Young-diagram inequalities for an SU(4) strip with two sites, three triangles and one pentagon per cell

For each n ∈ ℤ, the sites aₙ and bₙ have four states (colours), P swaps two sites, and

H = Σₙ [3 [P(aₙ, bₙ) + P(aₙ, bₙ₊₁) + P(bₙ, aₙ₊₁) + P(bₙ, bₙ₊₂)] + 2 P(aₙ, aₙ₊₁)].

Bound the ground-state energy per cell, e, in exact rationals.

Bounds are rounded outwards (lower ones down, upper ones up), but values after ≈ are rounded to the nearest. The gap and percentages come from the printed bounds.

Averaged over n, let x = ⟨P(aₙ, bₙ)⟩, y = ⟨P(aₙ, aₙ₊₁)⟩, z = ⟨P(aₙ, bₙ₊₁) + P(bₙ, aₙ₊₁)⟩/2 and u = ⟨P(bₙ, bₙ₊₂)⟩, so that e = 3x + 2y + 6z + 3u. A block here is two groups of sites, with one coupling inside each and one between them. The sum P(A) of all swaps in a group equals Σ(column − row) over the boxes of its Young diagram, which has at most four rows and is written by row lengths. The swaps across are P(A; B) = P(A ∪ B) − P(A) − P(B), and α⊗β → γ gives the diagrams of A, B and A ∪ B. A block's lowest level, averaged over its images under the lattice's symmetries, is a linear inequality on the means, and a linear program combines these.

Single bonds give x ≥ −1, y ≥ −1, z ≥ −1 and u ≥ −1, so e ≥ −3 − 2 − 6 − 3 = −14. Such blocks of three or four gain nothing in x, y, z and u alone.

Blocks of five sites:
- P(b₁, b₂, a₃, b₃; a₂) is least for [211]⊗[1] → [2111], at −5 + 2 = −3, so x + y + 2z ≥ −3 (the last optimum had −4).
- P(b₁, a₂, a₃, b₅; b₃) is least for [211]⊗[1] → [2111], at −5 + 2 = −3, so x + z + 2u ≥ −3 (was −4).
- P(b₁, a₂, a₄, b₅; b₃) is least for [211]⊗[1] → [2111], at −5 + 2 = −3, so z + u ≥ −3/2 (was −2).
Then e = 2(x + y + 2z) + (x + z + 2u) + (z + u) ≥ −6 − 3 − 3/2 = −21/2 = −10.5. An optimal point is x = −3/4, y = −3/4, z = −3/4, u = −3/4.

Blocks of up to six sites:
- 2P(a₁, a₂; b₁) − P(a₁, a₂) is least for [11]⊗[1] → [111], at 2(−3 + 1) − (−1) = −3, tied with [2]⊗[1] → [21], so 2x − y + 2z ≥ −3.
- P(a₁, b₁, b₂, a₃, b₃; a₂) is least for [221]⊗[1] → [2211], at −5 + 2 = −3, tied with [311]⊗[1] → [3111], so x + 2y + 2z ≥ −3 (was −15/4).
- P(b₁, a₂, a₃, a₄, b₅; b₃) is least for [221]⊗[1] → [2211], at −5 + 2 = −3, tied with [311]⊗[1] → [3111], so x + 2z + 2u ≥ −3 (was −15/4).
- 2P(b₁, b₃; a₂) − P(b₁, b₃) is least for [11]⊗[1] → [111], at 2(−3 + 1) − (−1) = −3, tied with [2]⊗[1] → [21], so 4z − u ≥ −3.
Then e = (2/11)(2x − y + 2z) + (12/11)(x + 2y + 2z) + (17/11)(x + 2z + 2u) + (1/11)(4z − u) ≥ −6/11 − 36/11 − 51/11 − 3/11 = −96/11 ≈ −8.7273. An optimal point is x = −9/11, y = −3/11, z = −9/11, u = −3/11.

Bring in the uncoupled p = ⟨P(bₙ, bₙ₊₁)⟩, which must cancel in the end:
- 3P(b₁, b₂, b₃; a₂) − P(b₁, b₂, b₃) is least for [111]⊗[1] → [1111], at 3(−6 + 3) − (−3) = −6, tied with [21]⊗[1] → [211] and [3]⊗[1] → [31], so 3x + 6z − u − 2p ≥ −6.
- P(b₁, a₂, a₃, b₄; b₂, b₃) is least for [211]⊗[2] → [2211], at −5 + 2 − 1 = −4, tied with [22]⊗[11] → [2211], [22]⊗[2] → [222] and [31]⊗[11] → [3111], so x + z + u + p ≥ −2.
- P(a₁, b₁, a₃, b₃; a₂, b₂) is least for [211]⊗[2] → [2211], at −5 + 2 − 1 = −4, tied with [22]⊗[11] → [2211], [22]⊗[2] → [222] and [31]⊗[11] → [3111], so y + 2z + p ≥ −2.
Then e = (22/23)(x + 2y + 2z) + (34/23)(x + 2z + 2u) + (3/23)(3x + 6z − u − 2p) + (4/23)(x + z + u + p) + (2/23)(y + 2z + p) ≥ −66/23 − 102/23 − 18/23 − 8/23 − 4/23 = −198/23 ≈ −8.6087. An optimal point is x = −17/23, y = −9/23, z = −17/23, u = −9/23, p = −3/23.

Bring in the uncoupled q = ⟨P(aₙ, bₙ₊₂) + P(bₙ, aₙ₊₂)⟩/2 and r = ⟨P(aₙ, aₙ₊₂)⟩, which must cancel in the end:
- 3P(a₁, a₃, b₃; b₁, a₂, b₂) + P(a₁, a₃, b₃) + 3P(b₁, a₂, b₂) is least for [21]⊗[111] → [2211], at 3(−5 − 0 + 3) + 0 + 3×(−3) = −15, tied with [21]⊗[21] → [2211] and [3]⊗[111] → [3111], so 7x + 6y + 12z + 3u + 6p + 4q + r ≥ −15.
- 2P(b₁, a₃; b₃) − P(b₁, a₃) is least for [11]⊗[1] → [111], at 2(−3 + 1) − (−1) = −3, tied with [2]⊗[1] → [21], so 2x + 2u − q ≥ −3.
- 2P(b₁, a₃; a₂) − P(b₁, a₃) is least for [11]⊗[1] → [111], at 2(−3 + 1) − (−1) = −3, tied with [2]⊗[1] → [21], so 2y + 2z − q ≥ −3.
- 2P(a₁, a₃; b₂) − P(a₁, a₃) is least for [11]⊗[1] → [111], at 2(−3 + 1) − (−1) = −3, tied with [2]⊗[1] → [21], so 4z − r ≥ −3.
Then e = (29/37)(x + 2y + 2z) + (3/74)(7x + 6y + 12z + 3u + 6p + 4q + r) + (53/37)(x + 2z + 2u) + (9/74)(3x + 6z − u − 2p) + (5/74)(2x + 2u − q) + (7/74)(2y + 2z − q) + (3/74)(4z − r) ≥ −87/37 − 45/74 − 159/37 − 27/37 − 15/74 − 21/74 − 9/74 = −318/37 ≈ −8.5946. An optimal point is x = −27/37, y = −15/37, z = −27/37, u = −15/37, p = −3/37, q = 27/37, r = 3/37.

All two-group blocks of up to six among nine consecutive sites (ordered a₁, b₁, a₂, …), with 13 unknowns, stay at −318/37. The uncoupled p, q and r were picked with hindsight, by trying subsets of the means in this program's certificate.

From above, take products of antisymmetrized blocks. A swap is −1 inside one, and between blocks its mean is the chance of equal colours. Periods of 1, 2, 3 and 4 cells were searched.
- Single sites, repeated every four cells: give colour 1 to a₁, a₃, colour 2 to b₁, b₂, colour 3 to a₂, a₄ and colour 4 to b₃, b₄. Then x = 0, y = 0, z = 0 and u = 0, so e ≤ 0.
- Pairs, repeated every four cells: antisymmetrize a₁b₂ in colours {1, 2}, b₁a₂ in colours {3, 4}, a₃b₄ in colours {3, 4} and b₃a₄ in colours {1, 2}. Then x = 0, y = (2×0 + 2×1/2)/4 = 1/4, z = (−4×1 + 4×0)/8 = −1/2 and u = 0, so e ≤ −5/2 = −2.5.
- Up to four sites, repeated every two cells: antisymmetrize a₁b₁a₂b₂ in a singlet. Then x = −1, y = (−1 + 1/4)/2 = −3/8, z = (−2×1 + 2×1/4)/4 = −3/8 and u = 1/4, so e ≤ −21/4 = −5.25.

Numerically, weighted clusters of 8 sites certify e ≥ −8.686 (2 s), and a matrix-product state of bond dimension 32 certifies e ≤ −6.740 (15 s). The gap between the rational bounds −318/37 and −21/4 is 3.34, about 33% of the best upper bound's depth below the infinite-temperature energy of 3.5.

The matrix-product state has x = −0.671, y = −0.341, z = −0.550, u = −0.249, p = 0.214, q = 0.165 and r = 0.322 (uncertified).

With coupling J on the x, z and u bonds, e = Jx + 2y + 2Jz + Ju. Leaving out the uncoupled pairs, the inequalities above give:

J | optimal x, y, z, u | e ≥
0 to 2 | −3/5, −1, −1/5, −1 | −2 − 2J
2 to 8 | −9/11, −3/11, −9/11, −3/11 | −6/11 − (30/11)J